Weighted cluster bounds for the ionic Hubbard model on the decorated triangular lattice at n = 1

Spin-½ electrons move on an infinite two-dimensional lattice with sites A, B, C and D in each cell. Each cell's bonds, with the far end's cell offset in brackets, are A–B, A–C, A–D, B–A(1,0), C–A(0,1), D–A(1,1). Coordination numbers are 6 for A, and 2 for B, C and D.

  H = −Σ_bonds t T_ij + Σ_sites [(U/2) q_i² + ε q_i],

with T_ij = Σ_σ (c†_iσ c_jσ + h.c.) and q_i = n_i − 1. Here t = 1 and U = 8; ε = 0.5 on A; ε = −0.5 on B, C and D. There is n = 1 electron per site, and e is the ground-state energy per site. How well do clusters of 2 to 8 sites, and stars, bound e from below?

Bounds are rounded outwards (lower ones down, upper ones up), and levels are rounded down unless marked “about”. Unless stated otherwise, gaps and percentages come from the printed numbers.

Single bonds. Sharing each site's terms equally among its bonds writes H − μ Σ q_i, with μ = −1, as a sum of two-site operators h.
  6 per cell (1 = A, 2 = B): h = −T_12 + (2/3) q_1² + 2 q_2² + 0.25(q_1 + q_2). Its covalent and even ionic singlets form [[0, −2], [−2, 8/3]]. With N = 0 to 4 electrons the lowest levels are 13/6, 13/12 − (1/3)√13 ≥ −0.1186, 4/3 − (2/3)√13 ≥ −1.0704, 19/12 − (1/3)√13 ≥ 0.3814 and 19/6.
A cell has ⟨Σ q_i⟩ = 0, so e ≥ 6 × (−1.0704)/4 = −1.6056.

Stars. Give each site its own terms and half of each of its bonds. Its neighbours then enter through a single orbital 2, with hopping ½√(Σt²).
  A: Σt² = 6 × 1², so h = −√1.5 T_12 + 4 q_1² + 0.5 q_1, with lowest levels 3.5, 1.75 − 0.25√73 ≥ −0.3861, −1.1713, 2.25 − 0.25√105 ≥ −0.3118 and 4.5 for N = 0 to 4.
  B, C and D: Σt² = 2 × 1², so h = −√0.5 T_12 + 4 q_1² − 0.5 q_1, with lowest levels 4.5, 2.25 − 0.25√89 ≥ −0.1085, −0.4547, 1.75 − 0.25√57 ≥ −0.1375 and 3.5 for N = 0 to 4.
So e ≥ [−1.1713 + 3 × (−0.4547)]/4 ≥ −0.6339.

Upper bounds come from trial states. Uncorrelated sites, filled at random so as to minimize just the on-site terms, have energy 0. A Hartree–Fock state (local spins up to 0.47, a net spin of 0.25 per site) gives e ≤ −0.3618. Separate strips holding 8/9 of the bonds, in matrix-product states of bond dimension 120, give e ≤ −0.3685. A gap is the distance from a lower bound to −0.3685, relative to the energy 0.3685 gained over the uncorrelated sites.

Anderson's clusters. Averaging a ground state over the lattice's symmetries keeps its energy and gives equivalent terms equal means. The equivalent sites are B ~ C ~ D. So if a cluster operator h has the same total coefficient, for each type of term, as one cell of H − μ Σ q_i, then 4e = ⟨h⟩, which is at least the lowest level λ of h over all sectors of particle number and Sᶻ. Each bound has its own best μ, and a cluster's means refer to a mixture of the lowest states of h with the right density. The table gives the lower bound on e when each total is shared equally, and when the shares are optimized. Sites are named by position, so B10 is site B of cell (1,0).
row | sites | shape | bonds | largest sector | equal weights | optimized | gap | seconds
(a) | A00 B00 D00 | path | 2 | 9 | −1.0362 | −1.0362 | 181% | <0.1
(b) | A00 B00 A10 | path | 2 | 9 | −0.8896 | −0.8896 | 141% | <0.1
(c) | A00 B00 C00 D00 | star | 3 | 36 | −0.8190 | −0.8190 | 122% | <0.1
(d) | A00 B00 D00 A10 | path | 3 | 36 | −0.9853 | −0.8321 | 126% | 0.1
(e) | A00 B00 D00 A10 C10 | path | 4 | 100 | −0.9014 | −0.7804 | 112% | 0.1
(f) | A00 B00 D00 A10 A11 | path | 4 | 100 | −0.8180 | −0.7565 | 105% | <0.1
(g) | A00 B00 D00 A10 C10 A11 | 6-ring | 6 | 400 | −0.7463 | −0.7463 | 103% | <0.1
(h) | A00 B00 C00 D00 A01 B01 A11 | 6-ring, one dangling site | 7 | 1225 | −0.7250 | −0.6567 | 78% | 0.8
(i) | D00 B01 C10 A11 B11 C11 D11 | star | 6 | 1225 | −0.5368 | −0.5368 | 46% | 0.5
(j) | A00 B00 C00 D00 A01 B01 C10 A11 | 6-ring, two dangling sites | 8 | 4900 | −0.7020 | −0.6303 | 71% | 7
(k) | A00 D00 B01 C10 A11 B11 C11 D11 | tree | 7 | 4900 | −0.6684 | −0.4968 | 35% | 3
With equal weights (d), (e), (j) and (k) each lose to some smaller cluster. At equal size, optimized (i) beats (h) and (k) beats (j) despite having fewer bonds.

Number the sites as listed, from 1. Row (d) has bonds 12 13 24. Its optimized weights, at μ = −0.87, round to
  h = −2.99 T_12 − 0.82 T_13 − 2.19 T_24 + 3.61 q_1² + 0.39 q_4² + 11.34 q_2² + 0.66 q_3² + 0.75 q_1 + 0.62 q_4 + 0.5 q_2 + 0.61 q_3.
With 0, 1, 2, … electrons the lowest levels are about 13.52, 1.33, −3.06, −3.329, −3.328, −2.08, −0.58, 5.24, 18.48. The proved minimum gives e ≥ −3.3289/4 ≥ −0.8323. A separate certificate, not shown, has less rounded coefficients, and its own minimum over all particle numbers gives −0.8321.

Row (e) has bonds 12 13 24 45. Its optimized weights, at μ = −0.64, round to
  h = −4.82(T_12 + T_24)/2 − 1.18(T_13 + T_45)/2 + 4(q_1² + q_4²)/2 + 11.26 q_2² + 0.74(q_3² + q_5²)/2 + 1.14(q_1 + q_4)/2 − 0.09 q_2 + 0.51(q_3 + q_5)/2.
The levels are about 14.44, 2.03, −1.50, −2.69, −3.118, −3.122, −2.57, −1.56, 0.63, 5.20, 17.56. The proved minimum gives e ≥ −3.1216/4 = −0.7804.

Row (f) has bonds 12 13 24 35. Its optimized weights, at μ = −0.44, round to
  h = −3.86(T_12 + T_13)/2 − 2.14(T_24 + T_35)/2 + 3.79 q_1² + 0.21(q_4² + q_5²)/2 + 12(q_2² + q_3²)/2 + 0.73 q_1 + 0.21(q_4 + q_5)/2 − 0.18(q_2 + q_3)/2.
The levels are about 15.24, 7.43, 0.74, −2.46, −3.028, −3.025, −2.78, −2.01, 1.85, 8.64, 16.76. The proved minimum gives e ≥ −3.0281/4 ≥ −0.7571. A separate certificate with less rounded coefficients gives −0.7565.

Row (k) has bonds 12 25 35 45 56 57 58. In its certificate, at μ = 0.34, h is the sum over rows of the coefficient times the average of the operators.
operators | equal share | mean at equal shares (uncertified) | optimized coefficient, rounded
T_ij, total −6:
  T_12 | 1/7 | 1.26 | −0.64
  T_25 | 1/7 | 0.49 | −1.59
  T_35, T_45, T_56, T_57, T_58 | 5/7 | 0.69 | −3.77
q_i² on A, total 4:
  q_1² | 1/2 | 0.13 | −0.13
  q_5² | 1/2 | 0.28 | 4.13
q_i² on B, C and D, total 12:
  q_2² | 1/6 | 0.16 | 7.42
  q_3², q_4², q_6², q_7², q_8² | 5/6 | 0.07 | 4.58
q_i on A, total 0.16:
  q_1 | 1/2 | −0.03 | 0.01
  q_5 | 1/2 | −0.05 | 0.15
q_i on B, C and D, total −2.52:
  q_2 | 1/6 | 0.03 | −0.66
  q_3, q_4, q_6, q_7, q_8 | 5/6 | 0.01 | −1.86
The levels are about 18.36, 9.65, 4.66, 2.74, 1.53, 0.33, −0.87, −1.988, −1.987, −1.986, −1.57, −1.11, −0.64, −0.18, 1.07, 5.98, 13.64. The proved minimum gives e ≥ −1.9883/4 ≥ −0.4971. A separate certificate with less rounded coefficients gives −0.4968. Equal weights let ⟨T_12⟩ exceed ⟨T_25⟩ by 0.77, and the optimum brings both to about 0.61.

Reweighting (k) gains 0.1716, or 57% of its gap at equal weights. By the unrounded bounds of separate runs, reweighting only q_i² gives 74% of that gain, only T_ij gives 20% and only q_i gives 1%. Reweighting all but q_i² gives 22%, all but T_ij gives 74% and all but q_i gives over 99%.

The gap 0.1283 of (k) splits among the terms of H by the difference of their uncertified means:
term | coefficient per site | mean in the bound | in the best trial state | part of the gap
T_ij | −1.5 | 0.60623 | 0.45761 | 0.2229
q_i² on A | 1 | 0.21373 | 0.15147 | −0.0623
q_i² on B, C and D | 3 | 0.06875 | 0.05800 | −0.0323
q_i on A | 0.125 | −0.02946 | −0.03059 | −0.0001
q_i on B, C and D | −0.375 | 0.00982 | 0.01020 | −0.0001
These approximate parts add up to 0.1281.

Result: −0.4968 ≤ e ≤ −0.3685, a gap of 35%. The lower bound comes from the separate certificate for row (k). The best mean-field energy found, −0.3618, is too high by 0.0067 to 0.1350.